Ground-state positivity for four Pauli strings on two qubits

Each site has a spin ½ with Pauli matrices X, Y, Z, and a string is a product of these. Without a trial state, bound ⟨O⟩ from below in every ground state, for
  (a) H = −4X₁X₂ + 3Z₁X₂ + 4X₁Z₂ + 2Z₁Z₂
    O = X₁X₂
  (b) H = −2X₁X₂ + 2Z₁X₂ + 3X₁Z₂ − Z₁Z₂
    O = −X₁Z₂
  (c) H = X₁X₂ − 4Z₁X₂ + 3X₁Z₂ + 3Z₁Z₂
    O = −X₁X₂

Lower bounds are rounded down. Percentages come from the rounded numbers as printed.

(a) No operator A can lower a ground state's energy E₀, so ⟨A†[H, A]⟩ = ⟨A†(H − E₀)A⟩ ≥ 0. Write Re for the Hermitian part. A commutator with H has mean 0 in any eigenstate. Take
  A₁ = 5Z₂ − 6iX₁Y₂ + 4X₁ − 3Z₁
    [H, A₁] = 40iX₁Y₂ − 48Z₂ − 48X₂ − 30iZ₁Y₂ + 40iY₁Z₂
    Re(A₁†[H, A₁]) = −480 + 296X₁X₂ + 234Z₁X₂ − 600X₁Z₂ − 16Z₁Z₂
  i[H, Y₁]/2 = 4Z₁X₂ + 3X₁X₂ − 4Z₁Z₂ + 2X₁Z₂, whose mean is 0
  i[H, Y₂]/2 = 4X₁Z₂ − 3Z₁Z₂ + 4X₁X₂ + 2Z₁X₂, whose mean is 0
Let W = Re(A₁†[H, A₁]) − 178(i[H, Y₁]/2) + 239(i[H, Y₂]/2), and compare it with O term by term:
operator | coefficient in W | in 718·O
X₁X₂ | 296 − 178·3 + 239·4 = 718 | 718
Z₁X₂ | 234 − 178·4 + 239·2 = 0 | 0
X₁Z₂ | −600 − 178·2 + 239·4 = 0 | 0
Z₁Z₂ | −16 − 178·(−4) + 239·(−3) = −21 | 0
1 | −480 | 0
So 718·O = W + 480 + 21Z₁Z₂. As ⟨W⟩ ≥ 0 and no string's mean exceeds 1 in size, ⟨O⟩ ≥ (480 − 21)/718 = 459/718 ≥ 0.6392.

Numerically (uncertified) the mean is 0.651, of which the bound proves 98%.

(b) Take
  A₁ = 5Z₁ + 8iY₁Z₂ + 2iY₁X₂ − 3X₂ + 3Z₂
    [H, A₁] = 20iY₁X₂ − 6iZ₁Y₂ − 40Z₁ − 8X₁ − 6iX₁Y₂ − 30iY₁Z₂
    Re(A₁†[H, A₁]) = −400 − 22X₁X₂ + 60Y₁Y₂ + 166Z₁X₂ − 500X₁Z₂ − 86Z₁Z₂
  i[H, Y₂]/2 = 2X₁Z₂ − 2Z₁Z₂ + 3X₁X₂ − Z₁X₂, whose mean is 0
  i[H, Y₁]/2 = 2Z₁X₂ + 2X₁X₂ − 3Z₁Z₂ − X₁Z₂, whose mean is 0
Let W = 3Re(A₁†[H, A₁]) + 144(i[H, Y₂]/2) − 182(i[H, Y₁]/2):
operator | in W | in 1030·O
X₁Z₂ | 3·(−500) + 144·2 − 182·(−1) = −1030 | −1030
X₁X₂ | 3·(−22) + 144·3 − 182·2 = 2 | 0
Y₁Y₂ | 3·60 = 180 | 0
Z₁X₂ | 3·166 + 144·(−1) − 182·2 = −10 | 0
Z₁Z₂ | 3·(−86) + 144·(−2) − 182·(−3) = 0 | 0
1 | 3·(−400) = −1200 | 0
So 1030·O = W + 1200 − 2X₁X₂ − 180Y₁Y₂ + 10Z₁X₂. Thus ⟨O⟩ ≥ (1200 − 2 − 180 − 10)/1030 = 504/515 ≥ 0.9786.

Numerically the mean is 0.981, of which the bound proves over 99%.

(c) Take
  A₁ = 6Z₂ + 7iX₁Y₂ − 5iZ₁Y₂ − 5Z₁
    [H, A₁] = −12iX₁Y₂ − 54Z₂ + 30iY₁Z₂ + 10iY₁X₂ + 48iZ₁Y₂ + 12X₂
    Re(A₁†[H, A₁]) = −648 − 650X₁X₂ − 120Y₁Y₂ + 288Z₁X₂ − 184X₁Z₂ + 400Z₁Z₂
  i[H, Y₁]/2 = −Z₁X₂ − 4X₁X₂ − 3Z₁Z₂ + 3X₁Z₂, whose mean is 0
  i[H, Y₂]/2 = −X₁Z₂ + 4Z₁Z₂ + 3X₁X₂ + 3Z₁X₂, whose mean is 0
Let W = Re(A₁†[H, A₁]) + 9(i[H, Y₁]/2) − 93(i[H, Y₂]/2):
operator | in W | in 965·O
X₁X₂ | −650 + 9·(−4) − 93·3 = −965 | −965
Y₁Y₂ | −120 | 0
Z₁X₂ | 288 + 9·(−1) − 93·3 = 0 | 0
X₁Z₂ | −184 + 9·3 − 93·(−1) = −64 | 0
Z₁Z₂ | 400 + 9·(−3) − 93·4 = 1 | 0
1 | −648 | 0
So 965·O = W + 648 + 120Y₁Y₂ + 64X₁Z₂ − Z₁Z₂. Thus ⟨O⟩ ≥ (648 − 120 − 64 − 1)/965 = 463/965 ≥ 0.4797.

Numerically the mean is 0.496, of which the bound proves 97%.